Which solvable potential comes closest to a Jaffe halo?

In the continuum in three dimensions, H = −½∇² + V(r) (ħ = 1, unit mass), with V(r) = −2 ln(1 + 1/r). With n radial nodes, bound the levels (n = 0, ℓ = 3), (n = 1, ℓ = 2), (n = 3, ℓ = 0) and (n = 0, ℓ = 6) by pointwise comparison with solvable potentials. Errors, in brackets, are relative to the binding energy.

Bounds are rounded outwards (lower ones down, upper ones up). Errors and the gap come from the printed numbers.

Let U be V plus the centrifugal term. If U − W ≥ c everywhere, min–max puts each level above c plus W's level, and U − W ≤ c puts it below. Each c is proved in interval arithmetic, for rounded parameters. Only some of the forms tried are listed. On each side the last is the best, leaving aside any that barely improves on a simpler one. Errors are measured from the middle of the node count's interval.

For n = 0, ℓ = 3, U = −2 ln(1 + 1/r) + 6/r², and a validated node count gives −0.1106202 < E < −0.1106201.
- The Coulomb form, W = ½[s(s − 1)/r² − b/r], has the level ½[−b²/(2n + 2s)²]. With s = 4 and b = 3.6: W = 6/r² − 1.8/r and U − W ≥ −0.01073, tightest at r ≈ 9.0. Adding ½[−(3.6/8)²] ≈ −0.10125 gives E ≥ −0.1120 (1.2%).
- From below, the search found no gain from moving s away from 4 in the Coulomb form.
- Kratzer, with s = 4.24 and b = 3.99: W = 6.8688/r² − 1.995/r and U − W ≤ 0.000234, tightest at r ≈ 8.0. Adding ½[−(3.99/8.48)²] ≈ −0.110694 gives E ≤ −0.11046 (0.14%).
- The trigonometric Rosen–Morse form, W = ½[s(s − 1)α²/sin²(αr) − bα cot(αr)], has the level ½[−b²/(2n + 2s)² + α²(n + s)²] inside a wall at π/α. With α = 0.012, s = 4.21 and b = 3.92: W = 0.0009730152/sin²(0.012r) − 0.02352 cot(0.012r) and U − W ≤ −0.0034576, tightest at r ≈ 10. Adding ½[0.05052² − (3.92/8.42)²] ≈ −0.1070961 gives E ≤ −0.110553 (0.061%).
The gap is 1.3%. This is how far the two best curves lie from U:
r | 4.5 | 6.7 | 9.7 | 13 | 18
probability inside r | 2% | 14% | 50% | 82% | 98%
Coulomb, below | 0.00939 | 0.00116 | 0.00006 | 0.00098 | 0.00260
trigonometric Rosen–Morse, above | 0.00046 | 0.00005 | 9×10⁻⁷ | 0.00002 | 0.00015

For n = 1, ℓ = 2, U = −2 ln(1 + 1/r) + 3/r², and a validated node count gives −0.106998 < E < −0.106997.
- Coulomb, with s = 3 and b = 3.6: W = 3/r² − 1.8/r and U − W ≥ −0.01073, tightest at r ≈ 9.0. Adding ½[−(3.6/8)²] ≈ −0.10125 gives E ≥ −0.1120 (4.7%).
- Kratzer, with s = 3.31 and b = 3.98: W = 3.82305/r² − 1.99/r and U − W ≤ 0.000508, tightest at r ≈ 5.7. Adding ½[−(3.98/8.62)²] ≈ −0.106591 gives E ≤ −0.10608 (0.86%).
- Trigonometric Rosen–Morse, with α = 0.017, s = 3.25 and b = 3.85: W = 0.00105665625/sin²(0.017r) − 0.032725 cot(0.017r) and U − W ≤ −0.006794, tightest at r ≈ 14. Adding ½[0.07225² − (3.85/8.5)²] ≈ −0.099968 gives E ≤ −0.10676 (0.22%).

For n = 3, ℓ = 0, U = −2 ln(1 + 1/r), and a validated node count gives −0.09297 < E < −0.09296.
- Coulomb, with s = 1 and b = 3.6: W = −1.8/r and U − W ≥ −0.01073, tightest at r ≈ 9.0. Adding ½[−(3.6/8)²] ≈ −0.10125 gives E ≥ −0.1120 (20%).
- Kratzer, with s = 1.78 and b = 3.91: W = 0.6942/r² − 1.955/r and U − W ≤ 0, tightest at r ≈ 3.3 and ∞. Adding ½[−(3.91/9.56)²] ≈ −0.08364 gives E ≤ −0.0836 (10%).
- Trigonometric Rosen–Morse, with α = 0.034, s = 1.49 and b = 3.45: W = 0.0004219978/sin²(0.034r) − 0.05865 cot(0.034r) and U − W ≤ −0.02581, tightest at r ≈ 17. Adding ½[0.15266² − (3.45/8.98)²] ≈ −0.06215 gives E ≤ −0.0879 (5.4%).

For n = 0, ℓ = 6, U = −2 ln(1 + 1/r) + 21/r², and a validated node count gives −0.03914729 < E < −0.03914728.
- Coulomb, with s = 7 and b = 3.85: W = 21/r² − 1.925/r and U − W ≥ −0.001443, tightest at r ≈ 26. Adding ½[−(3.85/14)²] ≈ −0.037813 gives E ≥ −0.03926 (0.29%).
- Kratzer, with s = 7.15 and b = 4: W = 21.98625/r² − 2/r and U − W ≤ 0.0000009, tightest at r ≈ 72. Adding ½[−(4/14.3)²] ≈ −0.0391217 gives E ≤ −0.039120 (0.070%).
- Trigonometric Rosen–Morse, with α = 0.0017, s = 7.14 and b = 3.99: W = 0.000063348222/sin²(0.0017r) − 0.0033915 cot(0.0017r) and U − W ≤ −0.0001804, tightest at r ≈ 31. Adding ½[0.012138² − (3.99/14.28)²] ≈ −0.03896180 gives E ≤ −0.0391422 (0.013%).

By these comparisons, the step from (n = 0, ℓ = 3) up to (n = 1, ℓ = 2) is between −0.0015 and 0.0053, which leaves their order open.